Density-matrix bounds for fluoramine (H₂NF) as the orbital space grows

The model geometry is Cs, with these bond lengths in Å: N–F 1.40; each N–H 1.03. Angles: H1–N–H2 104°, H1–N–F 103°. H(M) is the Coulomb Hamiltonian of 10 electrons in the 5 highest filled orbitals of restricted Hartree–Fock/cc-pVDZ and the first M − 5 of their MP2 natural virtual orbitals, with 4 inner orbitals (4 a′) kept full. This finite model is defined by its integrals in double precision, and its lower bounds say nothing about the continuum.

Orbitals (Cs labels; main atomic weights; outer means beyond the valence shells):
1 (a″): mixed; F 2p 40%, N 2p 40%
2 (a′): mixed; F 2p 66%, N 2p 26%
3 (a′): σ(N–F); F 2p 74%, N 2p 20%
4 (a″): π*(N–F); F 2p 60%, N 2p 22%
5 (a′): π*(N–F); N 2p 67%, F 2p 20%
6 (a′): σ*(N–F); N 2p 53%, F 2p 27%, non-valence 10%
7 (a″): σ*(N–H); H 1s 55%, N 2p 36%
8 (a′), 9 (a″): outer F p
10 (a′): outer
11 (a′): partly outer

E(M) is its lowest singlet eigenvalue, in millihartree (mEh) from the Hartree–Fock determinant Φ, at −154.9716 hartree. How tight are the lower bounds at M = 6, 7, 8, 9, 10 and 11, and does a bound for one space hold in the next?

Energy bounds are rounded outwards (lower ones down, upper ones up), and the tabulated MP2, CCSD and CCSD(T) energies towards E. The gaps and percentages that follow come from the printed numbers, and are rounded up where marked ≤.

⟨H⟩ is linear in the one- and two-electron density matrices (the moments), so its minimum under conditions that every state obeys is a lower bound, here certified in interval arithmetic. The minimizing moments are called the optimum. With annihilators a, occupations n = a†a and their total N, ⟨B†B⟩ ≥ 0 for any linear combination B of monomials aa (D), a†a† (Q) or a†a (G). For aaa (T1) or a†aa (T2), the three-electron terms cancel in ⟨B†B + BB†⟩ ≥ 0. The moments are spin-invariant, and obey the sum rules ⟨X(N − 10)⟩ = ⟨XS_z⟩ = 0 for X = 1 or a†a.

The MP2 occupations of orbitals 6 to 11 are 0.031, 0.017, 0.015, 0.014, 0.012, 0.0060. Full CI gives the trial states Ψ, which are numerically exact.
M | determinants | totally symmetric singlet functions | distinct moments | E ≤
6 | C(6,5)² = 36 | 13 | 204 | −27.0954
7 | C(7,5)² = 441 | 104 | 353 | −43.2459
8 | C(8,5)² = 3,136 | 606 | 583 | −67.3150
9 | C(9,5)² = 15,876 | 2,676 | 906 | −99.988
10 | C(10,5)² = 63,504 | 9,772 | 1,358 | −129.47
11 | C(11,5)² = 213,444 | 30,632 | 1,969 | −142.38

Lower bounds, each with its gap over the correlation energy −E(M) and its seconds (– was not run):
M | DQ | DQG | DQG+T1 | DQG+T1+T2
6 | −27.0955 (≤ 0.00037%, 0.07) | −27.0955 (≤ 0.00037%, 0.1) | −27.0955 (≤ 0.00037%, 0.2) | −27.0955 (≤ 0.00037%, 0.8)
7 | −87.0 (101%, 0.2) | −44.406 (2.7%, 0.3) | −44.094 (2.0%, 0.5) | −43.2642 (0.042%, 2.8)
8 | −304 (352%, 0.3) | −73.72 (9.5%, 0.5) | −71.18 (5.7%, 1.2) | −67.4591 (0.21%, 9.6)
9 | −689 (589%, 0.6) | −112.33 (12%, 1.2) | −105.68 (5.7%, 2.9) | −100.271 (0.28%, 25)
10 | −1142 (782%, 1.8) | −141.98 (9.7%, 2.7) | −134.55 (3.9%, 6.8) | –
11 | −1411 (891%, 3.4) | −158.92 (12%, 5.0) | −149.90 (5.3%, 14) | –
At M = 6 there are only two holes, for which Q is exact.

At M = 7 (moments are uncertified), the DQG optimum violates T2, for example on orbitals 1, 2 [mixed], 3 [σ(N–F)], 6 [σ*(N–F)] and 7 [σ*(N–H)]. Take B₁ = a†₆↓a₇↑a₆↑, B₂ = a†₁↓a₆↑a₂↑ and B₃ = a†₁↓a₆↑a₃↑ (braces are anticommutators).
rounded mean of | Ψ | DQG
{B₁†, B₁} = n₆↑(1−n₆↓)n₇↑ + (1−n₆↑)n₆↓(1−n₇↑) = n₆↓ − n₆↑n₆↓ + n₆↑n₇↑ − n₆↓n₇↑ | 0.00114 | 0.00098
{B₂†, B₂} = (1−n₁↓)n₂↑n₆↑ + n₁↓(1−n₂↑)(1−n₆↑) | 0.00073 | 0.00084
{B₃†, B₃} = (1−n₁↓)n₃↑n₆↑ + n₁↓(1−n₃↑)(1−n₆↑) | 0.00056 | 0.00082
{B₁†, B₂} = −[n₆↑ + (1−n₆↑)]a†₁↓a†₇↑a₆↓a₂↑ = −a†₁↓a†₇↑a₆↓a₂↑ | 0.00025 | 0.00050
{B₁†, B₃} = −[n₆↑ + (1−n₆↑)]a†₁↓a†₇↑a₆↓a₃↑ = −a†₁↓a†₇↑a₆↓a₃↑ | −0.00022 | −0.00050
{B₂†, B₃} = [(1−n₁↓)n₆↑ − n₁↓(1−n₆↑)]a†₂↑a₃↑ = −(n₁↓ − n₆↑)a†₂↑a₃↑ | 0.00040 | 0.00066
For B = B₁ − B₂ + B₃, the last column gives ⟨B†B + BB†⟩ = 0.00098 + 0.00084 + 0.00082 − 2×0.00050 − 2×0.00050 − 2×0.00066 = −0.00068, against 0.00069 in Ψ. Alone, this 3×3 block gives E ≥ −44.392, closing 1.2% of the gap.

At M = 8, the DQG optimum violates T1, for example on orbitals 2 [mixed], 3 [σ(N–F)], 5 [π*(N–F)], 6 [σ*(N–F)] and 8 [outer F p]. Take B₁ = a₅↑a₃↑a₂↑, B₂ = a₈↑a₆↑a₂↑ and B₃ = a₈↑a₆↑a₃↑.
rounded mean of | Ψ | DQG
{B₁†, B₁} = n₂↑n₃↑n₅↑ + (1−n₂↑)(1−n₃↑)(1−n₅↑) = 1 − n₂↑ − n₃↑ − n₅↑ + n₂↑n₃↑ + n₂↑n₅↑ + n₃↑n₅↑ | 0.9774 | 0.9774
{B₂†, B₂} = n₂↑n₆↑n₈↑ + (1−n₂↑)(1−n₆↑)(1−n₈↑) | 0.0009 | 0.0008
{B₃†, B₃} = n₃↑n₆↑n₈↑ + (1−n₃↑)(1−n₆↑)(1−n₈↑) | 0.0003 | 0.0006
{B₁†, B₂} = [n₂↑ + (1−n₂↑)]a†₃↑a†₅↑a₈↑a₆↑ = a†₃↑a†₅↑a₈↑a₆↑ | −0.0248 | −0.0255
{B₁†, B₃} = −[n₃↑ + (1−n₃↑)]a†₂↑a†₅↑a₈↑a₆↑ = −a†₂↑a†₅↑a₈↑a₆↑ | −0.0161 | −0.0188
{B₂†, B₃} = [n₆↑n₈↑ − (1−n₆↑)(1−n₈↑)]a†₂↑a₃↑ = −(1 − n₆↑ − n₈↑)a†₂↑a₃↑ | 0.0004 | −0.0005
For B = B₁ + 15B₂ + 14B₃, the last column gives ⟨B†B + BB†⟩ = 0.9774 + 225×0.0008 + 196×0.0006 − 30×0.0255 − 28×0.0188 − 420×0.0005 = −0.2264, against 0.2119 in Ψ. Alone, this 3×3 block gives E ≥ −73.64, closing 1.2% of the gap.

At M = 8, the DQG optimum violates T2, for example on orbitals 2 [mixed], 3 [σ(N–F)], 5 [π*(N–F)], 6 [σ*(N–F)] and 8 [outer F p]. Take B₁ = a†₆↓a₅↑a₃↑, B₂ = a†₅↓a₆↑a₅↑, B₃ = a†₂↓a₈↑a₅↑ and B₄ = a†₃↓a₈↑a₅↑.
rounded mean of | Ψ | DQG
{B₁†, B₁} = n₃↑n₅↑(1−n₆↓) + (1−n₃↑)(1−n₅↑)n₆↓ = n₆↓ + n₃↑n₅↑ − n₃↑n₆↓ − n₅↑n₆↓ | 0.97688 | 0.97608
{B₂†, B₂} = n₅↑(1−n₅↓)n₆↑ + (1−n₅↑)n₅↓(1−n₆↑) | 0.00326 | 0.00253
{B₃†, B₃} = (1−n₂↓)n₅↑n₈↑ + n₂↓(1−n₅↑)(1−n₈↑) | 0.00266 | 0.00189
{B₄†, B₄} = (1−n₃↓)n₅↑n₈↑ + n₃↓(1−n₅↑)(1−n₈↑) | 0.00290 | 0.00183
{B₁†, B₂} = [n₅↑ + (1−n₅↑)]a†₃↑a†₅↓a₆↓a₆↑ = a†₃↑a†₅↓a₆↓a₆↑ | −0.01859 | −0.02393
{B₁†, B₃} = [n₅↑ + (1−n₅↑)]a†₂↓a†₃↑a₈↑a₆↓ = a†₂↓a†₃↑a₈↑a₆↓ | −0.01115 | −0.01188
{B₁†, B₄} = −[n₅↑ + (1−n₅↑)]a†₃↑a†₃↓a₈↑a₆↓ = −a†₃↑a†₃↓a₈↑a₆↓ | 0.01650 | 0.01846
{B₂†, B₃} = −[n₅↑ + (1−n₅↑)]a†₂↓a†₆↑a₈↑a₅↓ = −a†₂↓a†₆↑a₈↑a₅↓ | −0.00066 | −0.00094
{B₂†, B₄} = −[n₅↑ + (1−n₅↑)]a†₃↓a†₆↑a₈↑a₅↓ = −a†₃↓a†₆↑a₈↑a₅↓ | 0.00051 | 0.00075
{B₃†, B₄} = −[n₅↑n₈↑ − (1−n₅↑)(1−n₈↑)]a†₃↓a₂↓ = (1 − n₅↑ − n₈↑)a†₃↓a₂↓ | 0.00047 | 0.00068
For B = B₁ + 13B₂ + 13B₃ − 14B₄, the last column gives ⟨B†B + BB†⟩ = 0.97608 + 169×0.00253 + 169×0.00189 + 196×0.00183 − 26×0.02393 − 26×0.01188 − 28×0.01846 − 338×0.00094 − 364×0.00075 − 364×0.00068 = −0.20444, against 0.73072 in Ψ. Alone, this 4×4 block gives E ≥ −73.70, closing 0.3% of the gap.

At M = 9, the DQG optimum violates T1, for example on orbitals 2 [mixed], 3 [σ(N–F)], 5 [π*(N–F)], 6 [σ*(N–F)] and 8 [outer F p]. Take B₁ = a₆↑a₅↑a₂↑ and B₂ = a₈↑a₃↑a₂↑.
rounded mean of | Ψ | DQG
{B₁†, B₁} = n₂↑n₅↑n₆↑ + (1−n₂↑)(1−n₅↑)(1−n₆↑) = 1 − n₂↑ − n₅↑ − n₆↑ + n₂↑n₅↑ + n₂↑n₆↑ + n₅↑n₆↑ | 0.0086 | 0.0109
{B₂†, B₂} = n₂↑n₃↑n₈↑ + (1−n₂↑)(1−n₃↑)(1−n₈↑) | 0.0024 | 0.0010
{B₁†, B₂} = [n₂↑ + (1−n₂↑)]a†₅↑a†₆↑a₈↑a₃↑ = a†₅↑a†₆↑a₈↑a₃↑ | −0.0038 | −0.0046
In the last column the cross term's size exceeds the Cauchy–Schwarz limit √(0.0109×0.0010) = 0.0033. For B = B₁ + 2B₂, ⟨B†B + BB†⟩ = 0.0109 + 4×0.0010 − 4×0.0046 = −0.0035, against 0.0030 in Ψ. Alone, this 2×2 block gives E ≥ −112.25, closing 0.6% of the gap.

The best bounds enclose the fall in E at each step. The last two columns name the first trial state that lies below the smaller space's lower bound.
step | at least | at most | undercuts DQG | undercuts DQ
6 → 7 | −27.0955 − (−43.2459) = 16.1504 | −27.0954 − (−43.2642) = 16.1688 | M = 7 | M = 7
7 → 8 | −43.2642 − (−67.3150) = 24.0508 | −43.2459 − (−67.4591) = 24.2132 | M = 8 | M = 9
8 → 9 | −67.4591 − (−99.988) = 32.5289 | −67.3150 − (−100.271) = 32.956 | M = 9 | none here
9 → 10 | −100.271 − (−129.47) = 29.199 | −99.988 − (−134.55) = 34.562 | M = 10 | none here
10 → 11 | −134.55 − (−142.38) = 7.83 | −129.47 − (−149.90) = 20.43 | M = 11 | none here
So a bound does not carry over: the best one for M = 6, 7, 8, 9 or 10 is provably false in the next space.

Floating-point approximations, and the side of E(M) on which the bounds put them:
M | MP2 | CCSD | CCSD(T)
6 | −18.4 above | −27.0954 undecided | −27.0954 undecided
7 | −31.6 above | −42.95 above | −43.169 above
8 | −56.6 above | −66.56 above | −67.219 above
9 | −91.0 above | −98.97 above | −99.76 above
10 | −119.3 above | −128.32 above | −129.05 above
11 | −131.5 above | −140.76 above | −141.90 above
With all 29 virtual orbitals, MP2 gives −242.1.